Completing the square for He₂H₂⁵⁺ as a kite

Nuclei 1,2 (charge 1) are at height z = 0, 0.25 from the z axis, at azimuths 0° and 180°; nucleus 3 (charge 2) is at (0,0,0.75); nucleus 4 (charge 2) is at (0,0,−0.5). They are held fixed. An electron in ℝ³, at distances r₁, …, r₄ from them, has H = −½Δ − 1/r₁ − 1/r₂ − 2/r₃ − 2/r₄ in atomic units. We bound its ground energy E from below by an inequality that holds point by point.

Bounds are rounded outwards (lower ones down, upper ones up). Gaps, and the percentages of them closed, come from the printed numbers.

For any real vector field F, ‖∇ψ + Fψ‖² ≥ 0 shows that E is at least the infimum of W = V + ½div F − ½|F|², V being H's potential. With unit vectors uᵢ pointing away from the nuclei, div uᵢ = 2/rᵢ. So F = u₁ + u₂ + 2u₃ + 2u₄ cancels V exactly, but reaches |F| = 6 far away and proves only E ≥ −18.

The point group C₂v makes the sites within {1,2} equivalent. The distances are
site | to 1 | to 2 | to 3 | to 4
1 | 0 | 0.5 | 0.791 | 0.559
3 | 0.791 | 0.791 | 0 | 1.25
4 | 0.559 | 0.559 | 1.25 | 0

Keep those cusps but let F = Σ fᵢuᵢ weaken with tᵢ = rᵢ/(rᵢ + 0.6). Then V + ½div F = Σ [(fᵢ − Zᵢ)/rᵢ + ½uᵢ·∇fᵢ], Zᵢ being the charges. Tuning the coefficients, and then searching among round ones nearby, gives
f₁ = 1 − 3.2t₁ − 2.5t₁² + 0.1t₁t₂ + 3.3t₁t₃ + 3.1t₁t₄,
f₃ = 2 − 0.6t₃ − 3.4t₃² + 1.4t₃(t₁+t₂) − 1.3t₃t₄,
f₄ = 2 − 0.3t₄ − 3.9t₄² + 1.9t₄(t₁+t₂) − 1.1t₄t₃,
and the others by symmetry. Far away every t is 1, so Σ fᵢ = 2×1.8 + (−0.5) + 0.5 = 3.6 and W = −6.48. At some nearer points, in floating point, with W from the two rounded columns before it:
point | all tᵢ | all fᵢ | V + ½div F | ½F² | W
centroid | 0.30 0.30 0.53 0.48 | 0.80 0.80 0.82 1.21 | −7.035 | 0.301 | −7.336
midway 1–2 | 0.29 0.29 0.56 0.45 | 0.80 0.80 0.75 1.29 | −7.091 | 0.147 | −7.238
midway 1–4 | 0.32 0.43 0.63 0.32 | 0.71 0.49 0.68 1.74 | −6.686 | 0.455 | −7.141
midway 1–3 | 0.40 0.47 0.40 0.60 | 0.61 0.45 1.40 1.16 | −6.788 | 0.520 | −7.308
midway 3–4 | 0.32 0.32 0.51 0.51 | 0.78 0.78 0.92 1.16 | −6.993 | 0.436 | −7.429
At a nucleus W stays finite, but can depend on the direction of approach: −6.66 ± 0.72 at 1, −6.76 ± 0.93 at 3 and −6.13 ± 0.32 at 4. The lowest value that a search finds is −7.873, at the distances 0.65, 0.65, 1.3, 0.28 from the nuclei. Points prove nothing between them, so interval arithmetic covers space, up to symmetry, with about 80000 boxes, and proves W ≥ −7.88 in all of them and beyond. Hence E ≥ −7.88.

W is concave in the coefficients, so tuning them is a convex problem. The proved floors below come from unrounded coefficients, tuned with a penalty on their size and a margin far away to spare boxes; the last column is the optimum without those, on sample points and uncertified. If ten million boxes give no proof, the penalty is raised, and the table counts only the last try. Gaps are measured from the top of −7.5351 ≤ E ≤ −7.5310, which 15 Sturmian shells give in 2.0 s.
terms in fᵢ | coefficients | E ≥ | gap/(−E) | boxes | time | optimum
tᵢ | 3 | −10.7 | 42% | 8000 | 0.5 s | −10.7
up to tᵢ² | 6 | −9.36 | 24% | 9000 | 0.6 s | −9.32
up to tᵢ⁴ | 12 | −8.98 | 19% | 500000 | 1.6 s | −8.86
up to tᵢ², tᵢtⱼ | 13 | −7.76 | 3.0% | 400000 | 2.4 s | −7.73
up to tᵢ³, tᵢtⱼ | 16 | −7.611 | 1.1% | 2000000 | 10 s | −7.609
up to tᵢ⁴, tᵢtⱼ, tᵢ²tⱼ, tᵢtⱼ² | 33 | −7.572 | 0.54% | 5000000 | 20 s | −7.553

From the optimum −9.32, two more powers of tᵢ close 26% of the gap, and the products tᵢtⱼ instead close 89%. Leaving out one product and its symmetric partners lowers the optimum −7.73 to −7.93 for t₁t₃ (0.791 apart), −7.86 for t₁t₄ (0.559 apart) and −7.84 for t₃t₄ (1.25 apart), but widens the fourth row's optimal gap by under a fifth for t₁t₂ (0.5 apart).